Pairing of 30 active electrons in shells of a spherical metal cluster: quasi-spin bounds

Above 13 frozen levels, the model keeps three levels (1j, 2g, 3d) at ε = 0, 0.1, 1.6 (in model units), with room for Ω = 15, 9, 5 time-reversed pairs. All 30 electrons are paired (seniority 0). With p_j pairs in level j, and S₊ = Σ S_j₊ creating a pair in any state,
H = 0.2 p₂ + 3.2 p₃ − G S₊S₋, G = 0.06.
Bound the lowest energy E in this sector.

Bounds are rounded outwards (lower ones down, upper ones up), and the terms that go into them to the safe side. Gaps come from the printed numbers, unless stated otherwise.

The levels are quasi-spins 15/2, 9/2, 5/2, with S_j₊S_j₋ = p_j(Ω_j − p_j + 1). The Fermi sea p = (15, 0, 0) gives E ≤ 0 − 0.06·(15·1) = −0.9. The total quasi-spin is ≤ 29/2, so its Casimir gives S₊S₋ ≤ 15·15 = 225 and E ≥ 0 − 0.06·225 = −13.5. The state φ that attains 225 fills each level to 15/29, and has energy (15/29)·17.8 − 13.5 ≤ −4.29.

Schur complement. The state φ draws 15 of 29 places without replacement, so its energy variance is (15·14/28)·[51.56/29 − (17.8/29)²] ≤ 10.509. Orthogonal to φ the quasi-spin is ≤ 27/2, so S₊S₋ ≤ 14·14 and H ≥ 0 − 0.06·196 = −11.76. With φ's energy rounded down, the lower root of (−4.294 − E)(−11.76 − E) = 10.509 gives E ≥ −12.98.

Pair vibrations (RPA). Close the lowest level, with 15 pairs and energy 0. Let b = S_j₋/√Ω_j above and S_j₊/√Ω_j below. Then b†b is at most the number of excitations and [b, b†] ≤ 1, so Bogoliubov's sum of squares for true bosons, if stable, still bounds H from below. Give the bosons the coupling 0.0042, and bound the other 0.0558 of G by the Casimir. The modes solve
15/z + 9/(0.2 − z) + 5/(3.2 − z) = 1/0.0042.
At z = 0.11 the left side is at most 136.37 + 100.00 + 1.62 < 1/0.0042, so this chemical potential is stable, and the root below that is ≤ 0.11. Its shift from the closed level gives the zero-point energy, so E ≥ 0 − (0.11 − 0) − 0.0558·225 ≥ −12.67.

Two-level pieces. Write H as a sum of two pieces, each with one step of the spectrum and a share of G, so that E is at least the sum of their minima. With q pairs above level k, a piece is tridiagonal in q, for two quasi-spins that Perron–Frobenius makes maximal.
k | piece | quasi-spins | q | lowest ≥
1 | 0.2 q − 0.0078 S₊S₋ | 15/2, 7 | 0 to 14 | −0.639
2 | 3 q − 0.0522 S₊S₋ | 12, 5/2 | 0 to 5 | −8.590
Piece 2 has diagonal (−7.83, −5.2998, −2.5608, 0.387, 3.5436, 6.909) and off-diagonal −0.0522·(√750, √1232, √1404, √1248, √770). Shifted by 8.590, its pivots are 0.760, 0.601, 0.445, 0.389, 3.40, 15 > 0.
Summing both, E ≥ −9.229.

Barta. No off-diagonal element of H is positive, so E is at least the least local energy Hψ/ψ of any ψ > 0. With the amplitude Π x_j^p_j on each placement of the 15 pairs, Hψ/ψ = Σ 2ε_j p_j − G[15 + (Σ p_j/x_j)(Σ (Ω_j − p_j) x_j)]. For x = 1, 0.875, 0.254, the five lowest of the 60 fillings p and the highest are
(6, 9, 0): 1.8 − 0.06·(15 + 16.2858·10.27) ≥ −9.136
(15, 0, 0): 0 − 0.06·(15 + 15·9.145) ≥ −9.131
(7, 8, 0): 1.6 − 0.06·(15 + 16.1429·10.145) ≥ −9.127
(14, 1, 0): 0.2 − 0.06·(15 + 15.1429·9.27) ≥ −9.123
(8, 7, 0): 1.4 − 0.06·(15 + 16·10.02) ≥ −9.120
(12, 0, 3): 9.6 − 0.06·(15 + 23.8111·11.383) ≥ −7.563
So E ≥ −9.136.

The projected BCS state (S₁₊ + 0.88 S₂₊ + 0.21 S₃₊)¹⁵|0⟩/15! has a squared norm of about 458529, the t¹⁵ coefficient of (1 + t)¹⁵ (1 + 0.7744 t)⁹ (1 + 0.0441 t)⁵. It has ⟨p⟩ ≈ 9.53, 5.14, 0.327 and, from unrounded values, Σ 2ε_j⟨p_j⟩ ≤ 2.07608 and ⟨S₊S₋⟩ ≥ 182.55125, so E ≤ 2.07608 − 0.06·182.55125 ≤ −8.8769. Barta's least and greatest local energies Hψ/ψ for a converged ψ > 0 (60 components, 10 ms) give −8.8779 ≤ E ≤ −8.8778, with ⟨p⟩ ≈ 9.53, 5.15, 0.319. That upper bound is a gain of 7.9778 on the sea, of which this projected state misses 0.011%.

The column G = 0.06 gives the gap from each lower bound above to −8.8778, as a share of that gain. The other two use their own gains, and retuned, unrounded bounds.
method | G = 0.015 | G = 0.06 | G = 0.24 | time
Casimir | 184% | 58% | 18% | <1 ms
Schur | 241% | 51% | 7.2% | <1 ms
bosons | 108% | 48% | 16% | 20 ms
two-level pieces | 33% | 4.4% | 0.30% | 8 ms
Barta | 12% | 3.2% | 0.64% | 10 ms